Weighted clusters for a compass-type model on a six-coordinated trigonal net, K = (−1, −0.5)

Spins 1/2 with Pauli matrices σ = (X, Y, Z) sit on an infinite six-coordinated trigonal net. Its 3D cell has six sites (A1 to A6), and A3(0,0,−2) is A3 shifted by (0,0,−2) cells. Each cell's 18 bonds form two symmetry classes:
class 1, K₁ = −1: x-bonds A1–A2, A1–A3(0,0,−2), A2–A3; y-bonds A4–A5(0,0,2), A4–A6, A5–A6 (making chains)
class 2, K₂ = −0.5: z-bonds A1–A5, A1–A5(1,0,0), A1–A6(0,0,−1), A1–A6(0,−1,−1), A2–A4(0,0,−1), A2–A4(0,−1,−1), A2–A5(0,−1,0), A2–A5(1,0,1), A3–A4, A3–A4(1,0,0), A3–A6(0,−1,0), A3–A6(1,0,1) (making a connected net)
H = Σ K σᵞᵢσᵞⱼ counts each bond once. Here γ is the bond's own axis. Bound the ground-state energy per site, e.

Bounds are rounded outwards (lower ones down, upper ones up). Unless stated otherwise, gaps and percentages come from the printed numbers.

Let k₁, k₂ be the means of ⟨σᵞσᵞ⟩ over each class. Then e = −k₁ − k₂. A symmetry that permutes the bonds' axes permutes X, Y and Z with them, by a rotation that includes time reversal if the permutation is odd. A site's half of its bonds splits by axis into anticommuting sums, with norms (1, 1) at A1. Their squares add, so e ≥ −√(1² + 1²) ≥ −1.4143.

Any state bounds e from above. These repeat a unit along the given cell vectors, perhaps with commuting or disjoint gates on top, so that interval arithmetic can evaluate them on the infinite lattice.
optimized unit | repeated by | e ≤
six unentangled spins | (1,0,0) (0,1,0) (0,0,1) | −1 + 10⁻⁶
six spins with 18 commuting gates exp(−iθSᶻSᶻ), one a bond, in local axes | (1,0,0) (0,1,0) (0,0,1) | −1.0610
two 12-site clusters | (2,2,0) (1,0,1) (0,1,1) | −1.1086
two 12-site clusters joined by four 4-site and two 3-site gates | (2,2,0) (1,0,1) (0,1,1) | −1.1298

For Anderson's cluster bound, spread one cell's total couplings, −6 for k₁ and −6 for k₂, over the matching terms in a cluster, to make an operator W. Averaged over its symmetry copies, ⟨W⟩ = 6e in the ground state, so e ≥ λ/6 for its lowest eigenvalue λ. The weights can be tuned, and other terms added with weights that cancel over equivalent places, since neither changes that average. These are six of 49 clusters tried with tuned weights, each the best trade-off of bound and simplicity in its size range, except V, picked as a weaker contrast:
I, a class-2 bond with three of its ten neighbours: A1, A5, A4(0,0,−2), A3(0,0,−2), A2
II, A1 with four of its six neighbours and two further sites: A1, A5, A6(0,0,−1), A2, A3(0,0,−2), A4(0,0,−1), A4(0,0,−2)
III, a class-2 bond with six of its ten neighbours and one further site: A1, A5, A4(0,0,−2), A3(0,0,−2), A6(0,0,−1), A2, A2(0,1,0), A4(0,0,−1), A6
IV, a pentagon with six of its 18 neighbours: A1, A5, A2(0,1,0), A4(0,0,−1), A6(0,0,−1), A2, A1(0,1,0), A6, A4(0,0,−2), A3(0,1,0), A3(0,0,−2)
V, a hexagon with five of its 24 neighbours: A1, A2, A5(1,0,1), A1(0,0,1), A6, A5, A4(0,0,−1), A3(0,0,−1), A5(0,0,1), A6(0,−1,−1), A6(0,0,−1)
VI, a pentagon with eight of its 18 neighbours: A1, A5, A2(0,1,0), A4(0,0,−1), A6(0,0,−1), A6, A4(0,0,−2), A3(−1,0,−1), A3(−1,0,−2), A2, A1(0,1,0), A3(0,1,0), A3(0,0,−2)

The table has certified lower bounds on e, with the number of free weights in brackets. The gap is from a row's best bound to the best trial state's energy, relative to that energy's magnitude, 1.1298.
cluster | sites | bonds by class | equal weights | tuned weights | added pair terms | added four-site terms | gap | seconds
I | 5 | 3+2 | −1.3428 | −1.3334 (3) | −1.3334 (11) | −1.3334 (19) | 18% | 0.1
II | 7 | 4+4 | −1.2622 | −1.2473 (2) | −1.2262 (11) | −1.2235 (19) | 8.3% | 0.3
III | 9 | 5+6 | −1.2706 | −1.2317 (9) | −1.2108 (66) | not run | 7.2% | 5
IV | 11 | 7+8 | −1.2263 | −1.2124 (6) | −1.1978 (39) | not run | 6.0% | 3
V | 11 | 5+10 | −1.3237 | −1.2412 (6) | −1.2143 (42) | not run | 7.5% | 13
VI | 13 | 7+12 | −1.2834 | −1.2109 (8) | −1.1901 (66) | not run | 5.3% | 66
On VI, tuned weights close 47% of the gap from −1.2834 and added pair terms 14%. The 9 sites of III beat the 11 of V by 0.0035.

Number the sites of IV from 1 to 11. Each row's terms share its weight evenly.
for | terms | equal weight | mean in a ground state of that W | tuned weight
k₁ | 1–6, 3–7 | −12/7 | 0.604 | −1.4
k₁ | 1–11, 3–10 | −12/7 | 0.603 | −1.7
k₁ | 2–8, 2–9 | −12/7 | 0.632 | −2.1
k₁ | 4–5 | −6/7 | 0.510 | −0.8
k₂ | 1–2, 2–3 | −1.5 | 0.526 | −2.7
k₂ | 1–5, 3–4 | −1.5 | 0.629 | −1.2
k₂ | 4–6, 5–7 | −1.5 | 0.705 | −0.9
k₂ | 8–10, 9–11 | −1.5 | 0.651 | −1.2
Equal weights let k₂ be 0.526 on 1–2 but 0.705 on the equivalent 4–6. Tuning gives these two terms the weights −1.4 and −0.45, and both means become 0.595 in a mixture of the tuned W's lowest states. With these rounded weights, interval Cholesky factorization proves W ≥ −7.2745, so e ≥ −1.2125. The table's −1.2124 comes from a separate certificate, with the weights tuned to seven decimals.

That optimum still tells apart operators that the lattice makes equivalent. Added terms equalize the sets (a) and (b) in turn, each the best of up to four tried, using four of the 33 further free weights.
set | added terms | mean just before its turn | weight
(a) | Z₁Z₆, Z₃Z₇ | 0.602 | −0.1
(a) | Z₁Z₁₁, Z₃Z₁₀ | −0.009 | −0.05
(a) | Z₂Z₈, Z₂Z₉ | −0.010 | −0.08
(a) | Z₄Z₅ | 1.000 | 0.23
(b) | Z₂Z₅, Z₂Z₄ | 0.491 | 0.1
(b) | Z₄Z₈, Z₅Z₉ | 0.452 | −0.1
The eight earlier weights are now −1.48, −1.71, −1.91, −0.9, −2.59, −1.68, −0.76, −0.97. With this rounding, W ≥ −7.1915, so e ≥ −1.1986, a gain of 0.0139. With unrounded weights, the two steps bring 97% and 3% of the gain. The table's −1.1978 comes from a separate certificate, with all 39 free weights tuned to seven decimals.

The best lower bound is the table's entry for VI with added pair terms, whose certificate isn't printed. So −1.1901 ≤ e ≤ −1.1298, which is 0.1298 to 0.1901 below the unentangled state's −1. Diagonalizing 12 sites with periods (1,1,0) (1,0,1) (0,1,1) gives an uncertified −1.1772.
uncertified mean | optimum of cluster VI | best trial state | difference × coefficient in e
k₁ | 0.5797 | 0.2713 | 0.3084
k₂ | 0.6104 | 0.8586 | −0.2482
The last column adds up to 0.0602, which differs from cluster VI's gap of 0.0603 owing to rounding.

Retuning cluster IV, without added terms, at other values of K₂ gives these bounds, beside its uncertified means:
K₂ | e ≥ | k₁ | k₂
−1.1 | −2.2663 | 0.15 | 0.96
−0.9 | −1.8851 | 0.20 | 0.94
−0.7 | −1.5202 | 0.30 | 0.87
−0.3 | −1.0593 | 0.92 | 0.23
−0.1 | −1.0055 | 0.99 | 0.06
0.3 | −1.0593 | 0.92 | −0.23
Used as a trial state at another K₂, the original ground state has energy e + (2k₂)(K₂ + 0.5), which can't be below that row's bound. Since e ≤ −1.1298, K₂ = −0.3 gives k₂ ≥ (−1.0593 + 1.1298)/0.4 ≥ 0.176 and K₂ = −0.9 gives k₂ ≤ (−1.8851 + 1.1298)/(−0.8) ≤ 0.945.